7 + 3 unequal charges on the sphere S² with the Coulomb repulsion 1/r

10 classical particles lie on the unit sphere in ℝ³: 7 of kind A with charge q = 1 and 3 of kind B with charge q = 10. A pair at chord distance r has the energy qq′ times 1/r. Enclose the lowest total energy E₀.

Bounds are rounded outwards (lower ones down, upper ones up). Unless stated otherwise, gaps come from the printed bounds.

With t = x·y = 1 − r²/2, two unit charges have f(t) = 1/(2 − 2t)^(1/2). The zonal polynomials of S² are P₁ = t, P₂ = (3t² − 1)/2, P₃ = (5t³ − 3t)/2, P₄ = (35t⁴ − 30t² + 3)/8, … By the addition theorem, Σ_ij z_i z_j P_k(t_ij) ≥ 0 for any weights z.

First take z = q. Then any h = Σ c_k P_k ≤ f with c₁, c₂, … ≥ 0 gives E₀ ≥ [1369c₀ − 307h(1)]/2, as Σq = 37 and Σq² = 307. That is the Delsarte–Yudin problem for M = 1369/307 ≈ 4.459 equal particles. If their low multipoles vanished, a particle's partners would have Σ t^j = M⟨t^j⟩ − 1, with the uniform average ⟨t^j⟩, that is −1, 0.4864, −1, … The best h of degree m touches f at the nodes t of their Gauss or Radau rule, with weights w, and proves 153.5 Σ w f. The table uses the unrounded t and w.
m | t (w) | f(t) | lower bound
1 | −0.289 (3.46) | 0.6228 | 330.7
2 | −1 (0.35), −0.209 (3.11) | 0.5000, 0.6431 | 333.7

A single h touches f at the same t for all pairs, whatever their charges. Instead give pairs of the kinds a and b their own h_ab = c_ab + Σ G_k[a, b] P_k ≤ f. If the matrices G_k are positive semidefinite, each multipole term T_k = ½ Σ_ij q_i q_j G_k[a_i, a_j] P_k(t_ij) is nonnegative, and E is a constant plus Σ_pairs qq′(f − h_ab) + Σ T_k. A certificate of degree 4, checked in interval arithmetic, is
h_AA = 0.84943 + 0.6168 P₁ + 0.4403 P₂ + 0.2736 P₃ + 0.1006 P₄
h_AB = 0.77733 + 0.3933 P₁ + 0.1327 P₂ + 0.0133 P₃ − 0.0158 P₄
h_BB = 0.70812 + 0.2508 P₁ + 0.04 P₂ + 0.0007 P₃ + 0.0025 P₄
The G_k pass an exact positivity test, with determinants 8.6×10⁻⁶, 2.7×10⁻⁶, 1.5×10⁻⁵, 1.9×10⁻⁶. The constant is qq′c_ab for each pair, less ½q² Σ_k G_k[a, a] for each particle:
E₀ ≥ 21 × 0.84943 + 210 × 0.77733 + 300 × 0.70812 − 3.5 × 1.4313 − 150 × 0.294 = 344.40378.

Semidefinite programs give the best certificates. The middle columns are the dual optimum's nearest shell with at least 0.05 partners, as t (partners), and are uncertified.
degree | A around A | A around B | B around B | lower bound | seconds
1 | 0.164 (6) | −0.1 (7) | −0.447 (2) | 334.1 | 0.09
2 | 0.545 (3.24) | 0.095 (6.39) | −0.5 (2) | 341.56 | 0.09
4 | 0.712 (3.02) | 0.154 (5.27) | −0.465 (2) | 344.425 | 0.2
5 | 0.746 (2.1) | 0.21 (5.03) | −0.5 (2) | 344.998 | 0.2
9 | 0.741 (2.02) | 0.23 (4.73) | −0.488 (1.94) | 345.160 | 0.4
16 | 0.741 (2.03) | 0.23 (4.72) | −0.488 (1.93) | 345.160 | 0.6

The best of 800 numerical descents (point group C3v) has its nearest pairs in these ranges (up to four in a row).
pairs | t (partners) | energy of all such pairs
A around A | 0.8 (0.86), 0.73 (0.86), 0.47 (0.86), −0.48 (0.86) | 18.207
A around B | 0.27 to 0.24 (4), −0.04 (1), −0.39 (1), −0.63 (1) | 153.852
B around B | −0.5 (2) | 173.328
So 345.160 ≤ E₀ ≤ 345.387. Relative to the correlation energy (the 185.6 saved over random positions), the gap is 6.3% with a single h of degree 2, and with matrices 6.1% at degree 1, 2.1% at 2, 0.52% at 4, 0.21% at 5, 0.12% at 9 and 0.12% at 16.

From unrounded values, the last gap comes from f − h on AB pairs (34%), f − h on AA pairs (22%), T₆ (13%), T₇ (10%) and other terms, each no larger (21% in all). In the degree-16 certificate, the top eigenvectors of G₁, G₂, …, times the charges, weight a B 6.1, 2.98, 0.37, −1.24, −1.41, −0.3, 2.14 times as much as an A, against the charge ratio 10.